Certifying the spin gap of 6-aminofulvene in the Hubbard model

The molecule is C₆H₇N, with the SMILES NC=C1C=CC=C1. Its seven heavy atoms, numbered in that order, have one π orbital each, and the seven bonds are 1–2–…–7 and 3–7. The Hamiltonian is H = −t Σ hᵢⱼ + Σ εᵢnᵢ + U Σ nᵢ↑nᵢ↓, where hᵢⱼ = Σσ (c†ᵢσ cⱼσ + h.c.) hops along a bond. Here t = 1 and U = 1.5, so energies are in units of t. The site energy εᵢ is −2.25 on nitrogen 1, and 0 elsewhere.

For eight π electrons in this finite lattice model, E(S) is the lowest energy with total spin S. Which spin lies lowest, and by how much?

Bounds are rounded outwards (lower ones down, upper ones up). Gaps and percentages come from the rounded numbers.

The Hückel levels are −2.7147, −2.0321, −0.8671, −0.6180, 0.4688, 1.6180 and 1.8952, so eight free electrons close a shell below a gap of 1.0868. Atom by atom, the frontier orbitals are (0, 0, 0, 0.60, 0.37, −0.37, −0.60) at −0.6180 and (0.27, −0.74, 0.08, 0.35, −0.24, −0.24, 0.35) at 0.4688.

S | multiplets | free electrons | E(S) ≤ (numerical eigenvector)
0 | 490 | −12.46 | −9.004
1 | 588 | −11.38 | −8.212
2 | 140 | −8.89 | −6.347
3 | 7 | −4.96 | −3.464

The trial states suggest Δ = E(1) − E(0) ≈ 0.792, but a positive lower bound on Δ needs a lower bound on E(1) above −9.004. We minimize ⟨H⟩ over moments for which ⟨A†B⟩ is a positive semidefinite matrix, and verify the dual solution in interval arithmetic. The sector enters as ⟨A†Z⟩ = 0 for Z = Σnᵢ − 8 and the total Sᶻ − S and S⁺, which annihilate a multiplet's top state. Moments are averaged over the symmetry (4↔7, 5↔6). Rung 0 draws A and B from 1, cᵢσ, nᵢ, nᵢ↑nᵢ↓, cᵢ↑cᵢ↓ and the spins Sᵢ, and each later rung adds a family, all together with adjoints, spin-rotated images and i ↔ j.

rung | added | moments | seconds | E(0) ≥ | E(1) ≥ | Δ ≥ | Δ ≤
0 | – | 99 and 178 | 0.2 | −10.757 | −9.823 | −0.819 | 2.545
1 | nᵢ↓cᵢ↑ on the 7 atoms | 136 and 252 | 0.3 | −9.177 | −8.401 | 0.603 | 0.965
2 | Sᶻᵢcⱼ↑ + S⁻ᵢcⱼ↓ on the 7 bonds | 252 and 497 | 0.7 | −9.060 | −8.294 | 0.710 | 0.848
3 | Sᶻᵢcₖ↑ + S⁻ᵢcₖ↓ on the 8 pairs i, k two bonds apart | 441 and 946 | 2.8 | −9.027 | −8.259 | 0.745 | 0.815
4 | c†ᵢσ cⱼσ′ and cᵢσ cⱼσ′ on the 7 bonds | 545 and 1213 | 4.4 | −9.026 | −8.252 | 0.752 | 0.814
5 | c†ⱼ↓cᵢ↑cᵢ↓ on the 7 bonds | 740 and 1630 | 7.8 | −9.020 | −8.238 | 0.766 | 0.808
6 | nᵢcⱼ↑ on the 7 bonds | 1001 and 2161 | 17 | −9.014 | −8.229 | 0.775 | 0.802

Rung 1 is the first to prove Δ > 0, and the last bracket is 3.4% as wide as the expected gap. For the other spins, rung 0 without the condition on S⁺ gives E(S) ≥ −7.343 for all S ≥ 2. So the ground state is a singlet, and these bounds put every other spin at least 0.775 higher. Here the sectors are small enough for verified Cholesky factorizations of H − E. With the numerical eigenvectors they give −9.0042 ≤ E(0) ≤ −9.0041 and −8.2129 ≤ E(1) ≤ −8.2128, so 0.7912 ≤ Δ ≤ 0.7914. The differences of each rung's two lower bounds, 0.776, 0.766, 0.768, 0.774, 0.782 and 0.785 from rung 1 on, are only estimates. At rung 6, a rotation-invariant mixture with only ⟨S²⟩ ≥ 2 has 1001 moments and gives E(1) ≥ −8.652, a loss of 0.423. Keeping Sᶻ = 1 but dropping the condition on S⁺ gives −8.229, with no loss at these digits.

Some uncertified moments at rung 6, beside the symmetry-averaged trial states', are:

moment | S = 0, optimum | S = 0, trial | S = 1, optimum | S = 1, trial
⟨Sᶻ₁⟩ | 0.000 | 0.000 | 0.048 | 0.047
⟨Sᶻ₂⟩ | 0.000 | 0.000 | 0.292 | 0.293
⟨Sᶻ₃⟩ | 0.000 | 0.000 | −0.050 | −0.058
⟨Sᶻ₄⟩ | 0.000 | 0.000 | 0.273 | 0.283
⟨Sᶻ₅⟩ | 0.000 | 0.000 | 0.082 | 0.076
⟨h₁₂⟩ | 1.063 | 1.066 | 0.661 | 0.654
⟨h₂₃⟩ | 1.315 | 1.317 | 1.097 | 1.107
⟨h₃₄⟩ | 0.936 | 0.933 | 1.037 | 1.043
⟨h₄₅⟩ | 1.463 | 1.473 | 0.784 | 0.762
⟨h₅₆⟩ | 1.051 | 1.044 | 1.510 | 1.551
electrons per orbital at −0.8671 | 1.968 | 1.971 | 1.923 | 1.952
electrons per orbital at −0.6180 | 1.948 | 1.957 | 1.035 | 1.007
electrons per orbital at 0.4688 | 0.066 | 0.056 | 0.986 | 0.997
electrons per orbital at 1.6180 | 0.032 | 0.031 | 0.051 | 0.043